Free energy of the spin-½ XY ferromagnet on the Shastry–Sutherland lattice with two types of bond at T = 4

The infinite Shastry–Sutherland lattice has sites A, B, C and D in each cell (x,y). With a bare letter meaning cell 0, the bonds of type 1 are the translates of A–B, A–B(−1,0), A–C, A–C(0,−1), B–D, B–D(0,−1), C–D and C–D(−1,0); those of type 2 are the translates of A–D(−1,−1) and B–C. Each site has Pauli matrices X, Y, Z, and H is the sum of −XᵢXⱼ − YᵢYⱼ over bonds of type 1 and −(1/2) XᵢXⱼ − (1/2) YᵢYⱼ over bonds of type 2. Bound f = −T ln tr e^(−H/T) per site.

Bounds are rounded outwards (lower ones down, upper ones up). Gaps and their scale Δ come from the printed numbers, and Δ is rounded up.

Cover the lattice with copies of a tile of N sites. The product of their Gibbs states gives Nf ≤ −T ln tr e^(−H_tile/T) + ⟨cut bonds⟩ (Gibbs–Bogoliubov). For a lower bound, put bonds related by H's symmetries in one class, and divide each coupling in the tile by the share of its class that the tiles keep. H is then the mean of that tiling's symmetric images, and as f is concave in H, Nf is at least the scaled tile's free energy.

The tile 1 = A, 2 = B, 3 = C, 4 = D has these levels, with Sᶻ = ΣZᵢ/2.
Sᶻ = 0: on ↑↑↓↓, ↑↓↑↓, ↑↓↓↑, ↓↑↑↓, ↓↑↓↑, ↓↓↑↑, [0, −1, −2, −2, 0, 0; −1, 0, −2, −2, 0, 0; −2, −2, 0, 0, −2, −2; −2, −2, 0, 0, −2, −2; 0, 0, −2, −2, 0, −1; 0, 0, −2, −2, −1, 0] gives (−1 − √129)/2, −1, 0, 1 (×2), (−1 + √129)/2
Sᶻ = ±1: on ↑↑↑↓, ↑↑↓↑, ↑↓↑↑, ↓↑↑↑, [0, −2, −2, 0; −2, 0, −1, −2; −2, −1, 0, −2; 0, −2, −2, 0] gives (−1 − √65)/2, 0, 1, (−1 + √65)/2
Sᶻ = ±2: 0
The trace is e^(1.54473) + 2e^(1.13278) + e^(1/4) + 5 + 4e^(−1/4) + 2e^(−0.88278) + e^(−1.2947) ≈ 21.3957, and the cut bonds average zero, so f ≤ −3.0631. Scaling 1–2, 1–3, 2–3, 2–4, 3–4 by 2 makes the trace e^(3.089) + 2e^(2.266) + e^(1/2) + 5 + 4e^(−1/2) + 2e^(−1.77) + e^(−2.59) ≈ 50.73, so f ≥ −3.9266.

These are the bounds from the tiles found to keep the most squared coupling, with times that leave out that search.
N | bonds kept | f ≥ | f ≤ | time
4 | 5 of 10 | −3.9266 | −3.0631 | 0.01 s
8 | 12 of 20 | −3.7055 | −3.1234 | 0.03 s
12 | 20 of 30 | −3.6268 | −3.1524 | 2 s

Now order the sites by y, then x, then letter. Give each a shield, a few earlier sites, and let h be its bonds to earlier sites. By strong subadditivity, f is at least the mean over sites of ⟨h⟩ − T[S(site and shield) − S(shield)]. Each term alone is at least −T ln λmax(R), where R is e^(−h/T) traced over the site.
A has the earlier neighbours B(−1,0), C(0,−1), D(−1,−1), and R has eigenvalues 2.031 (×2), 2.196 (×2), 2.295 (×2), 2.657 (×2). Its shield then grows by D(−1,0), D(0,−1).
B has the earlier neighbours A, D(0,−1), and R has eigenvalues 2.000, 2.261 (×2), 2.521. Its shield then grows by C(1,−1), D(−1,0), D(1,−1).
C has the earlier neighbours B, A, D(−1,0), and R has eigenvalues 2.031 (×2), 2.196 (×2), 2.295 (×2), 2.657 (×2). Its shield then grows by C(1,−1), C(−1,0).
D has the earlier neighbours C, B, and R has eigenvalues 2.000, 2.261 (×2), 2.521. Its shield then grows by C(1,−1), D(1,−1), D(−1,0).
So −ln(2.657 × 2.521 × 2.657 × 2.521) gives f ≥ −3.81. The Markov entropy decomposition instead minimizes that mean over density matrices that agree wherever their images under H's symmetries overlap, with shields grown to k sites. Its gap to the best tiling's f ≤ −3.1524 is given relative to Δ = 0.599, the most that the best lower bound lets f lie below −T ln 2.
k | unknown averages | f ≥ | gap/Δ | time
2 | 28 | −3.5260 | 62% | 0.3 s
3 | 54 | −3.4726 | 53% | 0.2 s
4 | 203 | −3.3873 | 39% | 0.6 s
5 | 864 | −3.3707 | 36% | 4 s

These are some uncertified averages in the density matrices that attain those bounds, with a dash where none of them holds the sites.
average | k = 2 | k = 3 | k = 5
⟨XX⟩ on A, B | 0.344 | 0.323 | 0.287
⟨XX⟩ on A, D(−1,−1) | 0.274 | 0.274 | 0.232
⟨XX⟩ on B(−1,0), C(0,−1) | 0.573 | 0.174 | 0.154
⟨XX⟩ on A, D(0,−1) | 0.567 | 0.525 | 0.154
⟨XX⟩ on A, C(1,−1) | – | 0.166 | 0.107
⟨XX⟩ on B, D(−1,0) | 0.407 | 0.451 | 0.116
⟨XX⟩ on C, C(1,−1) | – | 0.349 | 0.122

With translations as the only lattice symmetry, k = 4 gives −3.4323. For comparison, the high-temperature series −T ln 2 − (17/8)T⁻¹ − T⁻² + (43/64)T⁻³ is no bound. It is set beside the bounds on f here.
T | k = 4 ≥ | tiles ≤ | series
16 | −11.229 | −11.181 | −11.227
8 | −5.832 | −5.730 | −5.825
4 | −3.388 | −3.152 | −3.356
2 | −2.657 | −2.125 | −2.615
1 | −2.626 | −1.856 | −3.146